Lower bounds from smaller clusters, for an exciton on a neutral donor with hole mass 3 and electron mass 1 in a plane

Four point charges move in a continuous plane, with H = Σ pᵢ²/2mᵢ + Σᵢ<ⱼ qᵢqⱼ/rᵢⱼ and ħ = 1. Particles 1 to 4 have charges +1, +1, −1, −1 and masses ∞, 3, 1, 1. E is the bottom of the spectrum, with identical particles symmetric in space. Labels such as 13 name groups of particles. Bound E by splitting H.

Bounds are rounded outwards (lower ones down, upper ones up), with each ν in the sums over pairs rounded down. Gaps, and percentages of them, come from the printed numbers.

If H is split into pieces, E is at least the sum of their ground energies. An attraction −g/r with kinetic energy νk²/2, where the momentum k is conjugate to the separation, has the ground energy −2g²/ν. An isolated pair has ν = 1/mᵢ + 1/mⱼ:
attracting pairs | g | ν | energy alone
13, 14 | 1 | 1 | −2
23, 24 | 1 | 4/3 | −1.5

Drop the repulsions (12, 34) and divide each particle's kinetic energy equally among its attractions. Rounded down, the pairs get ν₁₃ = ν₁₄ = 0.5; ν₂₃ = ν₂₄ = 2/3, so E ≥ −2[2 × 1/0.5 + 2 × 1/(2/3)] = −14.000. Better, particle 2 gives 0.5 to 23 and 0.5 to 24; 3 gives 0.58 to 13 and 0.42 to 23; 4 gives 0.58 to 14 and 0.42 to 24. Then ν₁₃ = ν₁₄ = 0.58; ν₂₃ = ν₂₄ = 0.5866, and E ≥ −2[2 × 1/0.58 + 2 × 1/0.5866] ≥ −13.716.

Any combination Σcₙpₙ with cⱼ − cᵢ = 1 (and c₁ = 0) is conjugate to the separation of i and j. A semidefinite program picks
k₁₃ = 0.21p₂ + p₃ + 0.07p₄, ν₁₃ = 0.699
k₁₄ = 0.21p₂ + 0.07p₃ + p₄, ν₁₄ = 0.699
k₂₃ = −0.41p₂ + 0.59p₃ − 0.11p₄, ν₂₃ = 0.806
k₂₄ = −0.41p₂ − 0.11p₃ + 0.59p₄, ν₂₄ = 0.806
To three decimals, Σνk² is 0.333p₂² + 0.993p₃² + 0.993p₄² − 0.003p₂·p₃ − 0.003p₂·p₄ − 0.014p₃·p₄, and twice the kinetic energy is 0.333p₂² + p₃² + p₄². Unrounded, the latter minus the former is positive semidefinite. So E ≥ −2[2 × 1/0.699 + 2 × 1/0.806] ≥ −10.686.

A triple can also keep part of a repulsion. Each takes a positive part of the kinetic form, which fixes its three ν (rounded here, with their shares of the isolated values; the rest of each is spent in triples that lack that pair). Its energy is at least inf (hφ)/φ for its Hamiltonian h and any φ > 0 (Barta). Here log φ is a polynomial of 255 terms in compactified distances, and Bernstein expansions verify the infimum. With optimized shares:
134: potential −0.47/r₁₃ − 0.47/r₁₄ + 0.58/r₃₄, with ν₁₃ = 0.3468 (35%), ν₁₄ = 0.3468 (35%), ν₃₄ = 0.3810 (19%). Its pair 13 alone would have −1.274, and the triple is above −1.2935.
234: potential −0.33/r₂₃ − 0.33/r₂₄ + 0.42/r₃₄, with ν₂₃ = 0.3162 (24%), ν₂₄ = 0.3162 (24%), ν₃₄ = 0.0712 (3.6%). Its pair 23 alone would have −0.6888, and the triple is above −0.7208.
123 (and likewise 124): potential −0.53/r₁₃ − 0.67/r₂₃ + 0.5/r₁₂, with ν₁₃ = 0.5957 (60%), ν₂₃ = 0.8443 (63%), ν₁₂ = 0.0566 (17%). Its pair 23 alone would have −1.063, and the triple is above −1.5584, by a smaller φ of 71 terms.
So E ≥ −1.2935 − 0.7208 − 2 × 1.5584 ≥ −5.132.

From above, 200 correlated Gaussians give E ≤ −4.011, in ball arithmetic. Relative to that energy:
pieces | E ≥ | gap | seconds
pairs, equal shares | −14.000 | 249% | –
pairs, tuned shares | −13.716 | 242% | –
pairs, mixed momenta | −10.686 | 166% | 0.01
triples | −5.132 | 28% | 140
Thus −5.132 ≤ E ≤ −4.011, from the row for triples. Triples close 83% of the gap that pairs leave.

The rest is uncertified. The triples' own trial energies add up to −4.852, so up to about 25% of their gap comes from bounding them, and the rest from the splitting. With the repulsions dropped, the best triples would give about −9.97. In the Gaussian state the repulsion is 1.70 (12) and 1.66 (34), or 50% of the pairs' gap of 6.675. Each triple's mean in that state exceeds its bound. The last column is the loss, relative to |E|, of the best splitting without that triple and its copies.
triple | mean | excess, over all copies | loss without it
134 | −0.9862 | 0.3073 | 13%
234 | −0.4177 | 0.3031 | 10%
123 (×2) | −1.3037 | 0.5094 | 68%

The relaxations' optimal ⟨1/r⟩, beside the Gaussian state's:
pairs | coupling | pairs' optimum | triples' optimum | Gaussians
12 | +1 | dropped | 1.6 | 1.70
13, 14 | −1 | 5.72 | 3.3 | 3.17
23, 24 | −1 | 4.96 | 2.8 | 2.52
34 | +1 | dropped | 1.1 | 1.66